Nine neutrons in the 0k17/2 shell with J = 0 and J = 16 pairing: bounds on the lowest I = 71/2 level

Nine neutrons occupy one j = 17/2 orbit, a finite basis of 18 states. In MeV,
H = −n₀ − 0.25 n₁₆,
where n_J counts the pairs of angular momentum J = 0, 2, …, 16. Bound E, the lowest of the two levels with total spin I = 71/2.

Bounds are rounded outwards (lower ones down, upper ones up), and the certificate's collected terms down. Gaps and percentages come from the printed numbers.

⟨H⟩ depends only on the mean n_J ≥ 0, so minimizing it under any conditions that every state obeys bounds E from below. There are 9·8/2 = 36 pairs, so E ≥ 36·(−1) = −36. Written as a sum over pairs, I² fixes X = 6 n₂ + 20 n₄ + 42 n₆ + 72 n₈ + 110 n₁₀ + 156 n₁₂ + 210 n₁₄ + 272 n₁₆ at I(I + 1) + 9·7·j(j + 1) = 5183/4 + 20349/4 = 6383. These sum rules give −18.40, at n₀ ≈ 12.53 and n₁₆ ≈ 23.47.

The square of the rank-k multipole operator (k = 2, …, 17) can't be negative. Recoupled into pairs, it is G_k = 9 + 2 Σ R_k(J) n_J ≥ 0, with R_k(J) = −18{17/2 17/2 J; 17/2 17/2 k} (a 6j symbol). With v particles unpaired (the seniority), the quasi-spin Casimir gives n₀ = (9 − v)(11 − v)/36. The levels divide into 1 with v = 7 and 1 with v = 9, so n₀ ≤ 2/9.

Of these 17 inequalities the minimum violates nine. Each step imposes the violated one that raises the bound most. Only the closest runners-up are named, and bounds come from the unrounded minima.
1. Imposing n₀ ≤ 2/9 gives E ≥ −6.02, at n₀ = 2/9, n₂ ≈ 12.59 and n₁₆ ≈ 23.19. In its place, G₇ (which was −27) would give −9.28, G₁₇ (which was −16) would give −9.46 and G₅ (which was −38) would give −9.92.
2. G₅ ≈ 9 − 2 n₀ − 0.983 n₂ + 0.4206 n₄ + 0.8345 n₆ + 0.0042 n₈ − 0.7209 n₁₀ − 0.0181 n₁₂ + 0.707 n₁₄ − 0.9303 n₁₆ is −25.4 there. Imposing G₅ ≥ 0 gives E ≥ −5.57, at n₀ = 2/9, n₄ ≈ 1.66, n₆ ≈ 12.75 and n₁₆ ≈ 21.38. In its place, G₃ (which was −21) would give −5.60, G₁₇ (which was −9.5) would give −5.84 and G₇ (which was −5.3) would give −5.96.
3. G₄ = 9 + (14212 n₀ + 9229 n₂ + 763 n₄ − 5474 n₆ − 5126 n₈ + 935 n₁₀ + 5489 n₁₂ + 440 n₁₄ − 6256 n₁₆)/7106 is −19.0 there. Imposing G₄ ≥ 0 gives E ≥ −4.40, at n₀ = 2/9, n₄ ≈ 9.95, n₁₂ ≈ 5.08, n₁₄ ≈ 4.06 and n₁₆ ≈ 16.68. In its place, G₆ (which was −13) would give −4.69.
4. G₃ = 9 − (9044 n₀ + 7091 n₂ + 3241 n₄ − 994 n₆ − 3766 n₈ − 3595 n₁₀ − 329 n₁₂ + 3640 n₁₄ + 1904 n₁₆)/4522 is −8.50 there. Imposing G₃ ≥ 0 gives E ≥ −4.20, at n₀ = 2/9, n₄ ≈ 4.00, n₆ ≈ 4.83, n₁₂ ≈ 10.07, n₁₄ ≈ 0.984 and n₁₆ ≈ 15.89. In its place, G₆ (which was −12) would give −4.21.
5. G₆ ≈ 9 + 2 n₀ + 0.6347 n₂ − 0.7703 n₄ − 0.4437 n₆ + 0.6201 n₈ + 0.2212 n₁₀ − 0.6705 n₁₂ + 0.518 n₁₄ − 0.7248 n₁₆ is −13.5 there. Imposing G₆ ≥ 0 gives E ≥ −3.68, at n₀ = 2/9, n₂ ≈ 2.17, n₆ ≈ 3.45, n₈ ≈ 4.29, n₁₂ ≈ 6.89, n₁₄ ≈ 5.17 and n₁₆ ≈ 13.81.
6. G₇ ≈ 9 − 2 n₀ − 0.2706 n₂ + 0.8762 n₄ − 0.1587 n₆ − 0.5775 n₈ + 0.556 n₁₀ − 0.1241 n₁₂ − 0.1484 n₁₄ − 0.4522 n₁₆ is −2.92 there. Imposing G₇ ≥ 0 gives E ≥ −3.64, at n₀ = 2/9, n₂ ≈ 0.958, n₄ ≈ 3.22, n₈ ≈ 5.90, n₁₀ ≈ 0.142, n₁₂ ≈ 6.33, n₁₄ ≈ 5.57 and n₁₆ ≈ 13.66.
7. G₁₁ ≈ 9 − 2 n₀ + 0.9118 n₂ − 0.565 n₄ + 0.3878 n₆ − 0.3473 n₈ + 0.4639 n₁₀ − 0.6766 n₁₂ − 0.2446 n₁₄ − 0.0104 n₁₆ is −0.16 there. Imposing G₁₁ ≥ 0 gives E ≥ −3.64, at n₀ = 2/9, n₂ ≈ 0.979, n₄ ≈ 3.15, n₆ ≈ 0.0949, n₈ ≈ 5.82, n₁₀ ≈ 0.193, n₁₂ ≈ 6.31, n₁₄ ≈ 5.57 and n₁₆ ≈ 13.66.
Now all 17 hold. For a certificate, subtract the conditions with rounded multipliers, collect terms, and give all 36 pairs the lowest coefficient:
H ≥ H − 0.9861 (2/9 − n₀) − 0.07293 G₅ − 0.07382 G₄ − 0.04374 G₃ − 0.0446 G₆ − 0.01627 G₇ − 0.002429 G₁₁ + 0.0002907 (X − 6383)
≥ −4.3588 + 0.0199 n₀ + 0.0200 n₂ + 0.0200 n₄ + 0.0200 n₆ + 0.0200 n₈ + 0.0200 n₁₀ + 0.0200 n₁₂ + 0.0200 n₁₄ + 0.0200 n₁₆
≥ −4.3588 + 36·0.0199 ≥ −3.65. The unrounded certificate, which isn't printed, proves the stronger −3.64.
Leaving out one group at a time, the linear program falls to −5.93 without the odd-rank G_k, to −5.40 without the even-rank G_k and to −4.67 without seniority.

Trial states in this sector bound E from above. The best I = 71/2 vector in 7 determinants (20 ms), with n_J ≈ 0.22, 0.41, 1.10, 2.02, 3.13, 4.38, 5.85, 7.84, 11.06, gives E ≤ −2.98. (The state of seniority 7 does as well, to two decimals.) (A state of greatest G₂ does as well, to two decimals.) The best vector's excess of 0.67 MeV over −3.65 comes from the certificate's terms (multiplier times value in the unrounded state), led by 0.07293·2.31 for G₅ (25%), 0.07382·2.12 for G₄ (23%), 0.04374·3.12 for G₃ (20%), 0.0446·2.99 for G₆ (20%) and 0.01627·2.82 for G₇ (7%). The other 5% is rounding and smaller terms.

For O of the form a†a†a† (T1) or a†a†a (T2), the three-body terms of O†O + OO† ≥ 0 cancel, which leaves 46 matrix conditions on the n_J, of size ≤ 9. Step 7 violates 26, above all T2 at rank 7/2. That one implies −96 n₀ + n₂ + 38 n₄ + 46 n₆ − 15 n₈ + 78 n₁₀ − 16 n₁₂ + 8 n₁₄ − 26 n₁₆ ≥ 0, where step 7 has −380, and this cut alone gives −3.62. With all 46, a minimum (uncertified) has n_J ≈ 0.22, 0.75, 1.59, 2.07, 2.85, 3.77, 5.26, 7.78, 11.71.
conditions | E ≥ | gap | time
sum rules | −18.40 | 1928% | <1 ms
linear program | −3.64 | 83% | 3 ms
+ T1 | −3.53 | 69% | 40 ms
+ T2 | −3.16 | 23% | 0.1 s
Gaps to the upper bound are shares of the 0.80 MeV of binding below −2.18, the mean energy of all states. So −3.16 ≤ E ≤ −2.98 MeV, with the lower bound from the T2 row, whose own certificate isn't printed.

Nearby spins have these numbers of levels, two lower bounds and upper bound.
I | levels | linear program | + T1, T2 | E ≤
63/2 | 8 | −3.56 | −3.04 | −2.89
65/2 | 7 | −4.02 | −3.50 | −3.29
67/2 | 4 | −3.60 | −3.09 | −2.82
69/2 | 4 | −3.62 | −3.12 | −3.04
71/2 | 2 | −3.64 | −3.16 | −2.98
73/2 | 2 | −3.66 | −3.18 | −2.88
75/2 | 1 | −3.46 | −2.97 | −2.80
77/2 | 1 | −3.71 | −3.23 | −3.17
A further trial vector, of unrestricted spin, puts the ground state at or below −4.13. Run on all 40 possible spins, listed or not, the linear program leaves I = 3/2, 5/2, 7/2, 9/2, 11/2, 13/2, 15/2, 17/2, 19/2, 21/2, 23/2, 25/2, 27/2, 29/2, 31/2, 33/2, 35/2, 37/2, 39/2, 41/2 or 45/2 for it, the least bound among the rest being −4.02 at I = 65/2. Adding T1 and T2 proves that I = 17/2, the least bound among the rest being −3.98 at I = 61/2, where only the linear program was run.